A particle in a dodecomino with one partition

· A B ·
C D E F
G H I ·
J K L ·

A to L are unit squares. A wall of zero thickness stands between E and I. Bound the lowest eigenvalue λ of the continuum −∇² in the lettered region, with ψ = 0 on its walls. How is the kinetic energy shared between the directions?

Bounds, including the ranges in percent, are rounded outwards (lower ones down, upper ones up). Gaps and those ranges come from the printed bounds.

Enlarging the region lowers λ, so the enclosing 4×4 box gives λ ≥ π²(1/16 + 1/16) ≥ 1.233. Rounding it into a disc of the same area 12 also lowers it (Faber–Krahn), so λ ≥ 2.4048²π/12 ≥ 1.514. Along a wall-to-wall chord of length ℓ, the kinetic energy is at least π²/ℓ² per unit probability. Summed over the axis-parallel chords through a point, 1/ℓ² is 1/16 + 1/16 = 1/8 in D; 1/16 + 1/9 = 25/144 in C, H and K; 1/9 + 1/9 = 2/9 in G and J; 1/16 + 1/4 = 5/16 in A and E; 1/9 + 1/4 = 13/36 in I and L; 1/4 + 1/4 = 1/2 in B; and no less in F. So λ ≥ π²/8 ≥ 1.233.

The inscribed 2×3 rectangle CDGHJK gives λ ≤ 13π²/36 ≤ 3.565. A better trial state mixes the normalized ground states of four rectangles, each extended by zero: u₁ on CDGHJK (2×3, level 3.565), u₂ on GHIJKL (3×2, level 3.565), u₃ on ABDE (2×2, level 4.935) and u₄ on ADHK (1×4, level 10.49). Where they overlap, (∫uᵢuⱼ, ∫∇uᵢ·∇uⱼ) is (0.656, 1.44) for u₁u₂; (0.0593, −0.353) for u₁u₃; (0.534, 1.65) for u₁u₄; (0.429, 0.737) for u₂u₄; (0.360, 1.12) for u₃u₄. These are rounded to the safe side, and ψ = 10u₁ + 9u₂ + 3u₃ + u₄ has ∫ψ² ≥ 333.2 and ∫|∇ψ|² ≤ 991.176, so λ ≤ 2.975.

Hersch's method gives each shared edge its own number p, and adds p∫ψ² over that edge to the energy on one side and −p∫ψ² on the other, which changes nothing in total. Each square then separates into intervals with these Robin coefficients at their ends (∞ at walls), and λ is at least the lowest square's level. The table gives each interval's two coefficients and its ground state, with rounded constants and coordinates measured within the square, and adds up the exact levels, each rounded down.

square | x ends: ground state | y ends: ground state | level ≥
A | (∞, 0.3): sin(1.74x) | (−1.2, ∞): sinh(0.790(1−y)) | 3.032 − 0.625 = 2.407
B | (−0.3, ∞): sin(1.35(1−x)) | (−0.8, ∞): sin(0.759(1−y)) | 1.829 + 0.576 = 2.405
C | (∞, −0.8): sin(0.759x) | (−0.3, ∞): sin(1.35(1−y)) | 0.576 + 1.829 = 2.405
D | (0.8, 1.3): cos(1.32x − 0.54) | (−0.2, 1.2): sin(0.751(1−y) + 0.56) | 1.746 + 0.564 = 2.310
E | (−1.3, 2.7): sinh(1.22(1−x) + 0.49) | (∞, 0.8): sin(1.96y) | −1.480 + 3.836 = 2.356
F | (−2.7, ∞): sinh(2.67(1−x)) | (∞, ∞): sin(πy) | −7.153 + 9.869 = 2.716
G | (∞, −0.5): sin(1.17x) | (0.7, 0.3): cos(0.945y − 0.64) | 1.358 + 0.892 = 2.250
H | (0.5, 1.3): cos(1.21x − 0.39) | (0.6, 0.2): cos(0.848y − 0.62) | 1.468 + 0.718 = 2.186
I | (−1.3, ∞): sinh(0.978(1−x)) | (0.5, ∞): sin(1.84(1−y)) | −0.956 + 3.373 = 2.417
J | (∞, −0.5): sin(1.17x) | (∞, −0.7): sin(0.921y) | 1.358 + 0.847 = 2.205
K | (0.5, 0.7): cos(1.04x − 0.45) | (∞, −0.6): sin(1.05y) | 1.082 + 1.108 = 2.190
L | (−0.7, ∞): sin(0.921(1−x)) | (∞, −0.5): sin(1.17y) | 0.847 + 1.358 = 2.205

Hence λ ≥ 2.186, set by H. Subdividing tightens this. Each row below uses the optimal p on its grid for the lower bound, and Rayleigh–Ritz with piecewise biquadratic functions for the upper one. Graded parts grow as 1:3:5:… from both ends.

parts per side | numbers p | functions | lower | upper | gap/upper | time
1 | 15 | 31 | 2.265 | 2.594 | 13% | 7 ms
2 equal | 78 | 157 | 2.369 | 2.555 | 7.3% | 20 ms
4 equal | 348 | 697 | 2.437 | 2.535 | 3.9% | 40 ms
8 equal | 1464 | 2929 | 2.475 | 2.525 | 2.0% | 0.1 s
8 graded | 1464 | 2929 | 2.495 | 2.518 | 0.91% | 0.1 s
16 graded | 6000 | 12001 | 2.5092 | 2.5162 | 0.28% | 0.7 s

The certificate's 2.186 closes 67% of the gap between Faber–Krahn's 1.514 and the upper bound 2.5162.

Let T be the ground state's kinetic energy along the x axis. Multiplying that term by t is the same as dividing lengths along the axis by √t, and the new level is at most 2.5162 + (t − 1)T.

t | lower | upper | hence
0.25 | 1.3709 | 1.3765 | T ≤ 1.53
0.64 | 2.0024 | 2.0114 | T ≤ 1.43
0.81 | 2.245 | 2.256 | T ≤ 1.43
1.21 | 2.782 | 2.796 | T ≥ 1.26
1.44 | 3.077 | 3.092 | T ≥ 1.27
4 | 6.097 | 6.120 | T ≥ 1.19

With 2.5092 ≤ λ ≤ 2.5162, T is 50% to 57% of λ along x (the best trial state has 53.6%).